Three protons in the 0h11/2 shell with a Gaussian force: bounds on the ground state

Three protons occupy one j = 11/2 orbit, a finite basis of 12 states, as in the simplest model of ¹⁴⁹Ho on a ¹⁴⁶Gd core. In MeV,
H = −2 n₀ − 0.81 n₂ − 0.43 n₄ − 0.3 n₆ − 0.24 n₈ − 0.18 n₁₀,
where n_J counts the pairs of angular momentum J = 0, 2, …, 10. The pair energies come, scaled and rounded, from an attraction ∝ exp(−r²/μ²) that is the same in all partial waves, with μ = 0.5 in units of the oscillator length. Bound E, the lowest of the 15 levels with any total spin I.

After allowing for any numerical error, bounds are rounded outwards (lower ones down, upper ones up), and the certificate's collected terms down. Gaps and percentages come from the printed numbers.

⟨H⟩ depends only on the mean n_J ≥ 0, so minimizing it under any conditions that every state obeys bounds E from below. There are 3·2/2 = 3 pairs, so E ≥ 3·(−2) = −6. That minimum has n₀ = 3.

The square of the rank-k multipole operator (k = 1, …, 11) can't be negative. Recoupled into pairs, it is G_k = 3 + 2 Σ R_k(J) n_J ≥ 0, with R_k(J) = −12{11/2 11/2 J; 11/2 11/2 k} (a 6j symbol). With v particles unpaired (the seniority), the quasi-spin Casimir gives n₀ = (3 − v)(11 − v)/24. The levels divide into 1 with v = 1 and 14 with v = 3, so n₀ ≤ 5/6.

Of these 12 inequalities the minimum violates seven. Each step imposes the violated one that raises the bound most. Only the closest runners-up are named, and bounds come from the unrounded minima.
1. G₁₁ = 3 − (58786 n₀ + 35530 n₂ + 10659 n₄ + 1463 n₆ + 77 n₈ + n₁₀)/29393 is −3 there. Imposing G₁₁ ≥ 0 gives E ≥ −3.39, at n₀ ≈ 1.46 and n₆ ≈ 1.54. In its place, n₀ ≤ 5/6 would give −3.43, G₁ (which was −3.0) would give −4.23 and G₃ (which was −3.0) would give −4.25.
2. Imposing n₀ ≤ 5/6 gives E ≥ −2.86, at n₀ = 5/6, n₂ ≈ 1.06 and n₆ ≈ 1.11. In its place, G₉ (which was −1.1) would give −3.30, G₁ (which was −1.2) would give −3.36 and G₅ (which was −0.97) would give −3.37.
3. G₁ = 3 − (286 n₀ + 262 n₂ + 206 n₄ + 118 n₆ − 2 n₈ − 154 n₁₀)/143 is −1.52 there. Imposing G₁ ≥ 0 gives E ≥ −2.78, at n₀ = 5/6, n₂ ≈ 1.10, n₈ ≈ 0.433 and n₁₀ ≈ 0.631.
4. G₃ = 3 − (6006 n₀ + 3198 n₂ − 1058 n₄ − 2730 n₆ + 294 n₈ + 2574 n₁₀)/3003 is −0.42 there. Imposing G₃ ≥ 0 gives E ≥ −2.74, at n₀ = 5/6, n₂ ≈ 0.990, n₆ ≈ 0.413 and n₁₀ ≈ 0.763.
Now all 12 hold, and G₁₁ is no longer tight. For a certificate, subtract the conditions with rounded multipliers, collect terms, and give all 3 pairs the lowest coefficient:
H ≥ H − 1.012 (5/6 − n₀) − 0.2056 G₁ − 0.1535 G₃
≥ −1.921 − 0.270 n₀ − 0.270 n₂ − 0.188 n₄ − 0.270 n₆ − 0.228 n₈ − 0.270 n₁₀
≥ −1.921 − 3·0.270 ≥ −2.74.
Leaving out one group at a time, the linear program falls to −3.43 without the odd-rank G_k and to −3.25 without seniority, and can spare the even-rank G_k.

Trial states in this sector bound E from above. The best vector in 15 determinants (3 ms), with n_J ≈ 0.83, 0.17, 0.28, 0.44, 0.59, 0.69, gives E ≤ −2.32. (The state of seniority 1 does as well, to two decimals.) The best vector's excess of 0.42 MeV over −2.74 comes from the certificate's terms (multiplier times value in the unrounded state), led by 0.2056·1.00 for G₁ (49%), 0.1535·1.00 for G₃ (37%), 0.042·0.591 for n₈ (6%) and 0.082·0.281 for n₄ (5%). The other 3% is rounding.

For O of the form a†a†a† (T1) or a†a†a (T2), the three-body terms of O†O + OO† ≥ 0 cancel, which leaves 28 matrix conditions on the n_J, of size ≤ 6. Step 4 violates twelve, above all T2 at rank 5/2. That one implies −80 n₀ − 12 n₂ + 210 n₄ + 86 n₆ + 121 n₈ − 18 n₁₀ ≥ 0, where step 4 has −57, and this cut alone gives −2.71. With all 28, a minimum (uncertified) has n_J ≈ 0.83, 0.79, 0.07, 0.44, 0.31, 0.57.
conditions | E ≥ | gap | time
sum rules | −6.00 | 277% | <1 ms
linear program | −2.74 | 32% | <1 ms
+ T1 | −2.74 | 32% | 10 ms
+ T2 | −2.65 | 25% | 50 ms
Gaps to the upper bound are shares of the 1.33 MeV of binding below −0.99, the mean energy of all states. So −2.65 ≤ E ≤ −2.32 MeV, with the lower bound from the T2 row, whose own certificate isn't printed.

For neighbouring particle numbers, the two lower bounds and the upper one are:
protons | levels | linear program | + T1, T2 | E ≤
2 | 6 | −2.00 | −2.00 | −1.99
3 | 15 | −2.74 | −2.65 | −2.32
4 | 33 | −4.67 | −4.65 | −4.64
5 | 49 | −5.75 | −5.62 | −5.29
The second difference E(2) + E(4) − 2E(3) is therefore between −2.01 and −1.33 MeV. So E(3) lies above the mean of its neighbours.